16 s and d bosons between the U(5) and SU(3) limits: the lowest L = 2 level

In the interacting boson model of a nucleus, 16 bosons occupy one s and five d states. With n_d the number of d bosons, d̃_m = (−1)^m d_(−m) and T_k = [d† × d̃] coupled to rank k,
H = 130 n_d − Q·Q, Q = d†s + s†d̃ − (√7/2) T₂,
in units of the quadrupole strength. Bound E, the lowest energy with angular momentum L = 2.

After allowing for any numerical error, bounds are rounded outwards (lower ones down, upper ones up), and gaps come from the printed numbers. In the pair matrices, diagonal elements are rounded down, and the others away from zero.

Q is a generator of SU(3), and Q·Q = C/2 − 3L(L + 1)/8, with the Casimir C = λ² + μ² + λμ + 3λ + 3μ. So at L = 2, H = f − 0.5 C, with f = 130 n_d + 2.25, and E is at least the sum of the parts' minima. This L needs n_d ≥ 1, so f ≥ 132.25. With C ≤ 32·35 (at λ = 32, μ = 0), E ≥ 132.25 − 560 ≥ −427.75.

H is also a sum over 120 pairs, once one-body terms are shared among 15 partners. On the pair states (s², d²) of spin 0, (sd, d²) of spin 2 and d² of spin 4, the pair Hamiltonian, rounded so that its lowest eigenvalues can only fall, is [−0.6667, −4.4722; −4.4722, 13.4666], [6.15, 3.7417; 3.7417, 17.7166] and 15.9666, with lowest eigenvalues ≥ −1.963, 5.0451 and 15.9666. So E ≥ 120·(−1.963) ≥ −235.56. Fixing ⟨L·L⟩ = 6 gives −133.96. That optimum is no state, since its unrounded moments give ⟨|d†s − s†d̃|²⟩ ≈ −49 and ⟨T₃·T₃⟩ ≈ −3.4.

Squares of one-body operators can't be negative, so they can be subtracted from H first, as can any multiple of L·L − 6, which vanishes in this sector. The best choice, rounded, is O₁†·O₁ + 1.8 (L·L − 6), with O₁ = −0.4 d†s + 2.3 s†d̃ + 0.4 (√7/2) T₂. The pair matrices become [−0.6834, −0.3578; −0.3578, 32.414], [−0.3547, 2.3199; 2.3199, 26.544] and −0.686, with lowest eigenvalues ≥ −0.6873, −0.5534 and −0.686. So E ≥ 120·(−0.6873) ≥ −82.48. Unrounded, the bound is −81.42. Reoptimized, it falls to −109.66 without the squares of rank 2, while any other one kind can be left out to these digits.

The lowest L = 2 states of the three symmetry limits, and diagonalization (885 states), give upper bounds. The relaxations' moments are uncertified.
source | bound on E | ⟨n_d⟩ | ⟨n_d²⟩ | ⟨Q·Q⟩
U(5) vibrator | ≤ 22.26 | 1.00 | 1.00 | 107.75
O(6) γ-soft rotor | ≤ 572.35 | 7.18 | 55.82 | 360.60
SU(3) rotor | ≤ 788.38 | 10.35 | 110.98 | 557.75
diagonalization | ≤ 4.64 | 1.19 | 1.77 | 150.09
with squares (30 ms) | ≥ −81.42 | 0.21 | 1.75 | 109.36
pairs and L·L (20 ms) | ≥ −133.96 | 0.61 | 9.83 | 213.84
So −81.42 ≤ E ≤ 4.64, with the lower bound from the unrounded squares, which aren't printed. Relative to the quadrupole energy 150.09, the gaps are 288% for the separate Casimirs, 92% for pairs with ⟨L·L⟩ fixed and 57% with squares. Those last two fix only the mean of L·L, and mixing 1/176 of the true L = 32 level into the L = 0 one meets that at the energy (1/176)·1916.00 + (175/176)·(−92.00) ≈ −80.59, which no positivity condition could exclude.

Two lower bounds and the upper bound, for even L up to 8:
L | Casimirs | with squares | E ≤
0 | −560.00 | −92.10 | −92.00
2 | −427.75 | −81.42 | 4.64
4 | −292.50 | −56.09 | 103.31
6 | −154.25 | −16.06 | 205.07
8 | −13.00 | 38.62 | 310.53
E(2) − E(0) lies between 10.58 and 96.74, and the ratio [E(4) − E(0)]/[E(2) − E(0)] between 0.37 and 18.47.